A particle in a wavy disc with the harmonics 1 and 4

A hard wall follows (1.5ρ cos t, ρ sin t), with ρ = 1 + 0.4 cos t + 0.05 cos 4t. Bound the lowest eigenvalue λ of the continuum −∇² inside.

Bounds, including those on the sums u and v, are rounded outwards (lower ones down, upper ones up). Percentages come from the printed bounds.

The area is 1.621875π, so Faber–Krahn gives λ ≥ 3.565. In polar coordinates, these two sums solve −∇²ψ = k²ψ exactly, for k = 1.92 and 1.98:

u = J₀(1.92r) + 0.84 J₁(1.92r) cos θ + 0.66 J₂(1.92r) cos 2θ + 0.34 J₃(1.92r) cos 3θ + 0.65 J₄(1.92r) cos 4θ
v = J₀(1.98r) + J₁(1.98r) cos θ + 0.56 J₂(1.98r) cos 2θ + 0.56 J₃(1.98r) cos 3θ + 0.4 J₄(1.98r) cos 4θ

Along the part of the wall that symmetry doesn't repeat, with each term rounded to three decimals and left out if that gives zero:

t | r, θ | u on the wall | v on the wall
0° | 2.175, 0.0° | −0.380 − 0.109 + 0.209 + 0.148 + 0.199 = 0.067 | −0.360 − 0.174 + 0.156 + 0.243 + 0.130 = −0.005
15° | 2.077, 10.1° | −0.398 − 0.051 + 0.227 + 0.126 + 0.138 = 0.042 | −0.387 − 0.106 + 0.176 + 0.209 + 0.091 = −0.017
30° | 1.839, 21.1° | −0.384 + 0.097 + 0.223 + 0.060 + 0.014 = 0.010 | −0.395 + 0.073 + 0.182 + 0.102 + 0.009 = −0.029
45° | 1.572, 33.7° | −0.266 + 0.232 + 0.123 − 0.020 − 0.061 = 0.008 | −0.296 + 0.247 + 0.105 − 0.035 − 0.041 = −0.020
60° | 1.346, 49.1° | −0.090 + 0.261 − 0.043 − 0.067 − 0.051 = 0.010 | −0.127 + 0.296 − 0.037 − 0.117 − 0.035 = −0.020
75° | 1.175, 68.1° | 0.080 + 0.171 − 0.193 − 0.053 + 0.001 = 0.006 | 0.041 + 0.200 − 0.169 − 0.094 + 0.001 = −0.021
90° | 1.050, 90.0° | 0.215 − 0.235 + 0.023 = 0.003 | 0.179 − 0.207 + 0.016 = −0.012
105° | 0.959, 111.9° | 0.316 − 0.182 − 0.151 + 0.032 + 0.001 = 0.016 | 0.282 − 0.217 − 0.133 + 0.058 = −0.010
120° | 0.888, 130.9° | 0.395 − 0.318 − 0.027 + 0.025 − 0.012 = 0.063 | 0.364 − 0.380 − 0.024 + 0.044 − 0.008 = −0.004
135° | 0.850, 146.3° | 0.437 − 0.400 + 0.067 + 0.005 − 0.007 = 0.102 | 0.407 − 0.480 + 0.060 + 0.009 − 0.005 = −0.009
150° | 0.875, 158.9° | 0.410 − 0.452 + 0.136 − 0.013 + 0.001 = 0.082 | 0.379 − 0.541 + 0.120 − 0.023 + 0.001 = −0.064
165° | 0.940, 169.9° | 0.337 − 0.481 + 0.190 − 0.029 + 0.012 = 0.029 | 0.304 − 0.573 + 0.169 − 0.052 + 0.008 = −0.144
180° | 0.975, 180.0° | 0.298 − 0.489 + 0.213 − 0.037 + 0.017 = 0.002 | 0.264 − 0.580 + 0.189 − 0.066 + 0.012 = −0.181

A fine grid with a bound on the second derivative proves u ≥ 0.0020 and v ≤ −0.0018 on the whole wall. As v(0) = 1, a nodal domain of v lies inside, so λ ≤ 1.98² = 3.9204. If u were negative somewhere inside, that nodal domain would have the level 1.92², and so by Faber–Krahn an area of at least 1.568π. For r ≤ 0.25, |Jₘ(x)| ≤ (x/2)ᵐ/m! gives u ≥ J₀(0.48) − 0.222 > 0. The remaining area 1.559375π is too small. So u is positive, and by Barta λ ≥ 1.92² = 3.6864. Linear programs for the coefficients, which must leave a margin for the gaps in the grid, give:

highest order | lower | upper | gap/upper | time
0 | 1.22 | none found | – | 0.1 s
1 | 2.07 | 5.25 | 61% | 0.3 s
2 | 3.08 | 4.38 | 30% | 0.4 s
4 | 3.70 | 3.87 | 4.4% | 0.7 s
7 | 3.766 | 3.840 | 1.9% | 1.0 s
11 | 3.792 | 3.817 | 0.65% | 1.2 s
17 | 3.792 | 3.817 | 0.65% | 2.1 s

The best lower bound, 3.792, beats Faber–Krahn by 6.4%.